Ground-state energy in 11 dimensions of matter with the exponential repulsion exp(−6r)

Identical classical particles lie in 11 dimensions at mean density 1, with the pair energy v(r) = exp(−6r). Bound e₀, the infimum of the energy per particle e over all periodic configurations, with any cell and any number of particles in it.

Bounds are rounded outwards (lower ones down, upper ones up). Gaps come from the printed bounds.

The potential is a mixture of Gaussians, v = ∫ exp(−τr²) dμ with dμ = 3 exp(−9/τ) dτ/√(πτ³). Each is positive and has a positive transform, so it contributes at least the larger of 0 and [(π/τ)^(11/2) − 1]/2. So split v at τ = π into the narrow part s and the wide part w, with ŵ(k) = ∫₀^π (π/τ)^(11/2) exp(−π²k²/τ) dμ. Poisson summation gives
e = b + ½ Σ n s(r) + ½ Σ m ŵ(k),
where n is the mean number of partners at distance r, m ≥ 0 is the Bragg intensity at |k| > 0 (1 for each reciprocal vector of a lattice), and transforms use exp(−2πik·x). Both sums are nonnegative, as in Onsager's argument, so e₀ ≥ b = [ŵ(0) − w(0)]/2 ≈ (0.1926004 − 0.0166815)/2, which rounds down to 0.0879594.

The lowest six of 10 crystals, with both sums taken over all shells and their tails bounded:
crystal | first two r (n) | ½ Σ n s | first two k (m) | ½ Σ m ŵ | e, at most
A₁₁⁺³ | 1.396 (132), 1.612 (990) | 0.002623 | 1.433 (132), 1.52 (440) | 0.002841 | 0.093424
A₁₁⁺⁴ | 1.433 (132), 1.52 (440) | 0.002578 | 1.396 (132), 1.612 (990) | 0.002895 | 0.093433
D₁₁⁺ | 1.414 (220), 1.658 (1024) | 0.0027646 | 1.414 (220), 1.658 (1024) | 0.0030558 | 0.093780
A₁₁⁺² | 1.345 (132), 1.648 (924) | 0.003279 | 1.357 (132), 1.487 (132) | 0.003597 | 0.094836
A₁₁⁺⁶ | 1.357 (132), 1.487 (132) | 0.003238 | 1.345 (132), 1.648 (924) | 0.003647 | 0.094845
D₁₁* | 1.065 (22), 1.506 (220) | 0.0070914 | 1.328 (220), 1.878 (5302) | 0.0058575 | 0.100909

The sums can't both be small. For any radial Schwartz function g, Σ n g(r) − Σ m ĝ(k) = ĝ(0) − g(0), so g ≤ s and ĝ ≥ −ŵ give Cohn and Kumar's bound e₀ ≥ b + [ĝ(0) − g(0)]/2. One shell, the same in r and k, satisfies this identity for every cubic in x = πr² times e⁻ˣ if 8x² − 90x + 195 = 0 and n = m = eˣ/((4/11)x − 1). The larger root is x = 8.320, so r = 1.6274 and n = 2028. A cubic can thus gain at most (2028/2)(1.803×10⁻⁶ + 1.964×10⁻⁶), which rounds up to 0.00382. With x = πr² and y = πk², the transform takes x, x², x³ times e⁻ˣ to 5.5 − y, 35.75 − 13y + y², 268.125 − 146.25y + 22.5y² − y³ times e⁻ʸ. So
g = (−0.00425 − 0.000172x + 0.000699x² − (6.14×10⁻⁵)x³) e⁻ˣ has
ĝ = (0.003330375 + (6.475×10⁻⁵)y − 0.0006825y² + (6.14×10⁻⁵)y³) e⁻ʸ.
Interval arithmetic proves both inequalities for this pair, which gains 0.0037901875: e₀ ≥ 0.0917.

Optimized polynomials, verified in the same way. Gaps are relative to the correlation energy, 0.01023, by which the upper bound undercuts the 0.10365 of uncorrelated particles. The shells (uncertified) are the first with a weight over 0.001 in the relaxed optimum, the cheapest n, m ≥ 0 that obey Poisson's formula to that degree. No configuration need have them.
degree | r (n) | k (m) | lower bound | gap | seconds
3 | 1.627 (2028) | 1.627 (2028) | 0.09177 | 16% | 0.06
7 | 1.567 (1186), 2.191 (3.42×10⁴) | 1.567 (1186), 2.191 (3.42×10⁴) | 0.092467 | 9.4% | 0.09
11 | 1.552 (1038), 2.12 (2.03×10⁴) | 1.552 (1038), 2.12 (2.03×10⁴) | 0.092625 | 7.8% | 0.1
19 | 1.547 (991), 2.093 (1.65×10⁴) | 1.547 (991), 2.093 (1.65×10⁴) | 0.092677 | 7.3% | 0.2
31 | 1.547 (986), 2.089 (1.60×10⁴) | 1.547 (986), 2.089 (1.60×10⁴) | 0.092681 | 7.3% | 0.3
So 0.092681 ≤ e₀ ≤ 0.093424.

On the A₁₁⁺³ crystal, the slack n (s − g)/2 or m (ŵ + ĝ)/2 of the last g is shared as 45.6% at r = 1.396, 8.8% at r = 1.612, 3.7% at r = 1.974, 20.1% at k = 1.433, 1.8% at k = 1.52, 15.7% at k = 1.755 and 4.3% farther out.